Lehmann's bounds on two ¹A′ levels of BLiH⁷⁺ (isosceles triangle with apex angle 120°, R = 0.8 bohr)

Two electrons move in the continuum around fixed nuclei: B and H are each a distance R from Li, at an angle of 120°, where R = 0.8. In atomic units Ĥ = h₁ + h₂ + 1/r₁₂, with h = −∇²/2 − 5/r_B − 3/r_Li − 1/r_H. Energies omit the nuclear repulsion, 3/0.8 + 15/0.8 + 5/1.386 ≈ 26.108. The point group is Cs, with B at (0.41, 0, 0), Li at (−0.38, −0.15, 0) and H at (−0.90, 0.45, 0). In the sector ¹A′ (totally symmetric), the levels are E₀ ≤ E₁ ≤ …, with each multiplet counted once. Enclose the lowest few together.

Energy bounds are rounded outwards (lower ones and ρ down, upper ones up), and certified gaps are rounded up. The height above E₀ and its percentage come from the printed bounds.

The states of h below −3.36 are counted by the eigenvalues above 1 of its Birman–Schwinger kernel. Expanding that in 1518 Sturmians, with a bound on the rest, shows that eigenvalue number 14 is at most 0.956, so there are only 13: 9×a′ + 4×a″. Gaussian orbitals |i⟩ approximate those, and 5×a′ + 2×a″ more allow for correlation. Bounds on their residuals prove h ≥ Σ eᵢ|i⟩⟨i| − 3.36(1 − P), where P projects on all 20. These are the main ones used below, with their radius about the centre of charge, their mean inverse distance from each kind of centre (which shows where they sit) and their e:

orbital | √⟨r²⟩ | ⟨1/r_B⟩ | ⟨1/r_Li⟩ | ⟨1/r_H⟩ | e
1a′ | 0.506 | 4.85 | 1.39 | 0.75 | −17.125
2a′ | 0.620 | 1.61 | 3.25 | 1.23 | −11.135
3a′ | 0.894 | 1.35 | 1.25 | 1.02 | −7.108
4a′ | 1.2 | 1.31 | 0.92 | 0.72 | −5.954
5a′ | 1.2 | 1.19 | 1.16 | 1.39 | −5.308
6a′ | 1.2 | 1.09 | 1.20 | 0.96 | −4.845

Without repulsion a configuration has its bare energy, the sum of its e. A state with an electron outside P is only known to lie above −17.125 − 3.36 = −20.485, a ceiling on every bound from these orbitals. Bazley's projection restores part of the repulsion: by Cauchy–Schwarz, 1/r₁₂ is at least the operator that is (Q r₁₂ Q)⁻¹ on a set Q of configurations and 0 elsewhere, so that replacement lowers every level.

Alone in Q, a configuration is lifted by 1/⟨r₁₂⟩, which is less than its true ⟨1/r₁₂⟩, while the others stay at their bare energies. The lowest few are:

sector | configuration | bare | ⟨r₁₂⟩ | bare + 1/⟨r₁₂⟩ | ⟨1/r₁₂⟩
¹A′ | (1a′)² | −17.125 − 17.125 = −34.250 | 0.4567 | −32.06 | 3.02
¹A′ | 1a′ 2a′ | −17.125 − 11.135 = −28.260 | 0.8051 | −27.02 | 1.68
¹A′ | 1a′ 3a′ | −17.125 − 7.108 = −24.233 | 0.9079 | −23.13 | 1.43
¹A′ | 1a′ 4a′ | −17.125 − 5.954 = −23.079 | 1.089 | −22.16 | 1.28
¹A′ | 1a′ 5a′ | −17.125 − 5.308 = −22.433 | 1.277 | −21.65 | 1.14
¹A′ | (2a′)² | −11.135 − 11.135 = −22.270 | 0.6801 | −20.80 | 2.04
¹A′ | 1a′ 6a′ | −17.125 − 4.845 = −21.970 | 1.185 | −21.13 | 1.10

That projection supplies a ρ ≤ Eₙ. Take the lowest n Ritz functions ψ of K correlated Gaussians, with upper bounds λ and residuals r = (Ĥ − λ)ψ. If their matrix of (Ĥ − x)(Ĥ − ρ) has k negative eigenvalues, then at least k levels lie between x and ρ, so Eₙ₋ₖ > x. That is Lehmann's bound. Even with half its kinetic energy, h is certified to stay above −32. So with T the electrons' kinetic energy and any s > 0, Ĥ + c ≥ (T + s)/2 for c = 64 + s/2. Dividing the product by Ĥ + c gives a weighted bound, in which (ρ + c)μ takes the place of ‖r‖² when x is near λ, for a certified μ ≥ 2⟨r|(T + s)⁻¹|r⟩. For comparison, "one by one" estimates the gap from applying that to single functions from the top down, each taking as its ρ the better of the result for the level above and Bazley's bound on it.

¹A′ has 14·15/2 (a′⊗a′) + 6·7/2 (a″⊗a″) = 126 configurations. With Q made from the lowest orbitals:

orbitals | size of Q | E₀ ≥ | E₁ ≥ | E₂ ≥
1 | 1 | −32.061 | −28.260 | −24.233
2 | 3 | −31.989 | −26.931 | −24.233
3 | 6 | −31.985 | −26.929 | −23.129
4 | 7 | −31.980 | −26.928 | −23.129
6 | 16 | −31.920 | −26.872 | −23.122
9 | 31 | −31.911 | −26.860 | −23.100
13 | 55 | −31.908 | −26.858 | −23.062
16 | 88 | −31.780 | −26.775 | −23.049
20 | 126 | −31.678 | −26.728 | −22.982

Take n = 2, ρ = −22.982, s = 20 and c = 74. In brackets is each Ritz value's gap to its weighted lower bound, with both rounded outwards:

K | λ₀ | λ₁ | seconds
8 | −31.233 (2.058) | −26.349 (5.485) | 0.5
16 | −31.378 (0.474) | −26.539 (1.532) | 0.9
32 | −31.406 (0.091) | −26.593 (0.388) | 2.1
64 | −31.412 (0.011) | −26.605 (0.053) | 5.4
128 | −31.4129 (0.0014) | −26.6069 (0.0060) | 16
256 | −31.41300 (0.00017) | −26.60709 (0.00078) | 55

At K = 256, the certified gaps compare with the estimates from the matrix's diagonal alone:

level | ‖r‖²/(ρ − λ) | unweighted gap | μ(ρ + c)/(ρ − λ) | weighted gap | one by one
E₀ | 4.26/8.43100 ≈ 0.51 | 0.52 | 2.50×10⁻⁵·51.018/8.43100 ≈ 0.00015 | 0.00017 | 0.00025
E₁ | 3.45/3.62509 ≈ 0.95 | 0.95 | 5.51×10⁻⁵·51.018/3.62509 ≈ 0.00078 | 0.00078 | 0.00078

level | leading configurations (uncertified) | best enclosure | height above E₀
E₀ | (1a′)² 98% | [−31.41317, −31.41300] | —
E₁ | 1a′ 2a′ 97% | [−26.60787, −26.60709] | [4.80513, 4.80608] (±0.0099%)